Ground-space overlaps and the gap of a qutrit chain with a matrix-product ground state

On an infinite chain with the states |0⟩, |1⟩, |2⟩, Ω has amplitudes ⋯A(s₁)A(s₂)⋯, where
A(0) = [[1,2], [1,1]]
A(1) = [[1,1], [0,2]]
A(2) = [[0,1], [2,2]]
In H = Σhᵢ, each h projects 2 adjacent sites on the kernel of their density matrix in Ω. Bound the bulk gap Δ.

All bounds are rounded outwards (lower ones down, upper ones up). Percentages come from the printed bounds.

The entries of A(s₁)A(s₂) give the 2-site states that occur in Ω:
(1,1): 3|00⟩ + |01⟩ + 4|02⟩ + 2|10⟩ + |11⟩ + 2|12⟩ + |20⟩ + 2|22⟩
(1,2): 4|00⟩ + 5|01⟩ + 5|02⟩ + 3|10⟩ + 3|11⟩ + 3|12⟩ + |20⟩ + 2|21⟩ + 2|22⟩
(2,1): 2|00⟩ + |01⟩ + 2|02⟩ + 2|10⟩ + 4|12⟩ + 4|20⟩ + 2|21⟩ + 4|22⟩
(2,2): 3|00⟩ + 3|01⟩ + 3|02⟩ + 2|10⟩ + 4|11⟩ + 4|12⟩ + 6|20⟩ + 6|21⟩ + 6|22⟩
They span 4 of 9 dimensions. Products of length 2 span all 2×2 matrices and 3 sites have exactly 4 zero-energy states. So on any longer stretch those differ only by their end indices, and Ω is the infinite chain's only one.

Lower bounds. Let εₘ be the least nonzero level of m consecutive terms with open ends. Terms more than 1 apart commute, so their products are ≥ 0, and ‖h‖ ≤ 1. Squaring the block and adding its translates, as Knabe did, then gives Δ ≥ (mεₘ − 1)/(m − 1), which no length below makes positive. Gosset and Mozgunov's weights j(m + 1 − j) on the terms give (35/32)(ε₅ − 1/7) at m = 5. A semidefinite program also finds a γ for which H² − γH splits into positive m-term pieces and positive distant products, so Δ ≥ γ.
m | largest matrix | εₘ ≥ | Gosset–Mozgunov | unknowns in the program | γ | seconds
2 | 27 | 0.1697 | none | 15 | 0.300 | 0.02
3 | 81 | 0.1720 | none | 276 | 0.5406 | 0.1
4 | 243 | 0.1720 | none | 3003 | 0.54800 | 9
5 | 729 | 0.1721 | 0.0319 | – | not run | 0.4

The transfer map E(X) = ΣA(s)XA(s)ᵀ is [[2,3,3,6], [1,3,4,6], [1,4,3,6], [5,5,5,9]] on X₁₁,X₁₂,X₂₁,X₂₂. From (x + 1)²(x − 1)(x − 18) = 0 its top eigenvalue is λ = 18, with left eigenvector L = [[13,19], [19,34]] and right R = [[3,3], [3,5]]. The next in modulus is 1, so the correlation length is 0.346.

Inner products of n-site ground states are entries of Eⁿ:
E²: [[40,57,57,102], [39,58,57,102], [39,57,58,102], [65,95,95,171]]
E³: [[704,1029,1029,1842], [703,1029,1030,1842], [703,1030,1029,1842], [1175,1715,1715,3069]]
E⁴: [[12676,18525,18525,33150], [12675,18526,18525,33150], [12675,18525,18526,33150], [21125,30875,30875,55251]]
They fix δ = ‖G_XY G_YZ − G_XYZ‖, where G projects on the zero-energy states of adjacent stretches X, Y, Z. Following Fannes, Nachtergaele and Werner, cover the chain by blocks XY of m terms, s = |X| = |Z| sites apart. Each is at least εₘ(1 − G), and those projectors add up to an operator with gap at least 1 − 2δ. Averaging over the s placements gives Δ ≥ (s/m)εₘ(1 − 2δ):
2+1+2 sites: δ ≤ 0.428, Δ ≥ (2/2)·0.1697·0.144 ≥ 0.0244
2+2+2 sites: δ ≤ 0.0051, Δ ≥ (2/3)·0.1720·0.9898 ≥ 0.113
3+2+3 sites: δ ≤ 0.00327, Δ ≥ (3/4)·0.1720·0.99346 ≥ 0.128
3+3+3 sites: δ ≤ 0.00115, Δ ≥ (3/5)·0.1721·0.9977 ≥ 0.103
Nachtergaele's martingale method instead sorts an excitation by the leftmost site Z at which it leaves the ground space. If YZ has n sites and m terms, X is infinite and δ√n < 1, then Δ ≥ εₘ(1 − δ√n)²/m:
∞+2+1 sites: δ ≤ 0.0133, δ√3 ≤ 0.024, Δ ≥ 0.1697·0.976²/2 ≥ 0.0808
∞+3+1 sites: δ ≤ 0.00328, δ√4 ≤ 0.007, Δ ≥ 0.1720·0.993²/3 ≥ 0.0565
∞+4+1 sites: δ ≤ 0.000042, δ√5 ≤ 0.001, Δ ≥ 0.1720·0.999²/4 ≥ 0.0429
∞+5+1 sites: δ ≤ 0.000011, δ√6 ≤ 0.001, Δ ≥ 0.1721·0.999²/5 ≥ 0.0343

One site has density matrix [[589,530,703], [530,490,638], [703,638,859]]/1938. A single mode Σₓe^(ikx)(Oₓ − ⟨O⟩)Ω is orthogonal to Ω, so Δ is at most its energy f/S, where f and S are the Fourier sums over all x of ⟨O₀†HOₓ⟩ and of the connected Cₓ = ⟨O₀†Oₓ⟩. Cₓ and S come from unrounded values:
O | ⟨O⟩ | C₀, C₁, C₂ | f | k | S | Δ ≤
|0⟩⟨0| | 31/102 | 0.212, 0.00692, −0.000745 | 0.257 + 0.0421 cos k | π | 0.196 | 1.10
|0⟩⟨1| | 265/969 | 0.178, −0.00953, 0.000538 | 0.213 − 0.00367 cos k | π | 0.198 | 1.10
|0⟩⟨2| | 37/102 | 0.312, 0.00324, 0.000287 | 0.379 + 0.0218 cos k | π | 0.306 | 1.17
|1⟩⟨0| | 265/969 | 0.229, −0.00953, 0.000538 | 0.2238 − 0.01874 cos k | 0 | 0.2111 | 0.972
|1⟩⟨1| | 245/969 | 0.189, −0.00359, 0.0000490 | 0.1790 + 0.002338 cos k | π | 0.1962 | 0.901
|1⟩⟨2| | 319/969 | 0.335, 0.0148, −0.000822 | 0.3177 + 0.03956 cos k | π | 0.3036 | 0.917
|2⟩⟨0| | 37/102 | 0.172, 0.00324, 0.000287 | 0.149 + 0.0243 cos k | π | 0.166 | 0.752
|2⟩⟨1| | 319/969 | 0.144, 0.0148, −0.000822 | 0.13469 + 0.041745 cos k | π | 0.11321 | 0.821
|2⟩⟨2| | 0.443 | 0.247, −0.0164, 0.00143 | 0.2128 + 0.0005853 cos k | π | 0.2825 | 0.752
Optimizing a plane wave of one tensor that replaces the A's on 1, 2, 3, 4, 5 sites (8, 24, 72, 216, 648 parameters, 2 s) gives Δ ≤ 0.574, 0.54831, 0.54813, 0.54811, 0.54811 at k = 0.

So 0.54800 ≤ Δ ≤ 0.54811, a width of 0.020% of the upper bound. Overlapping blocks reach 23% of the upper bound, and the martingale method 15%.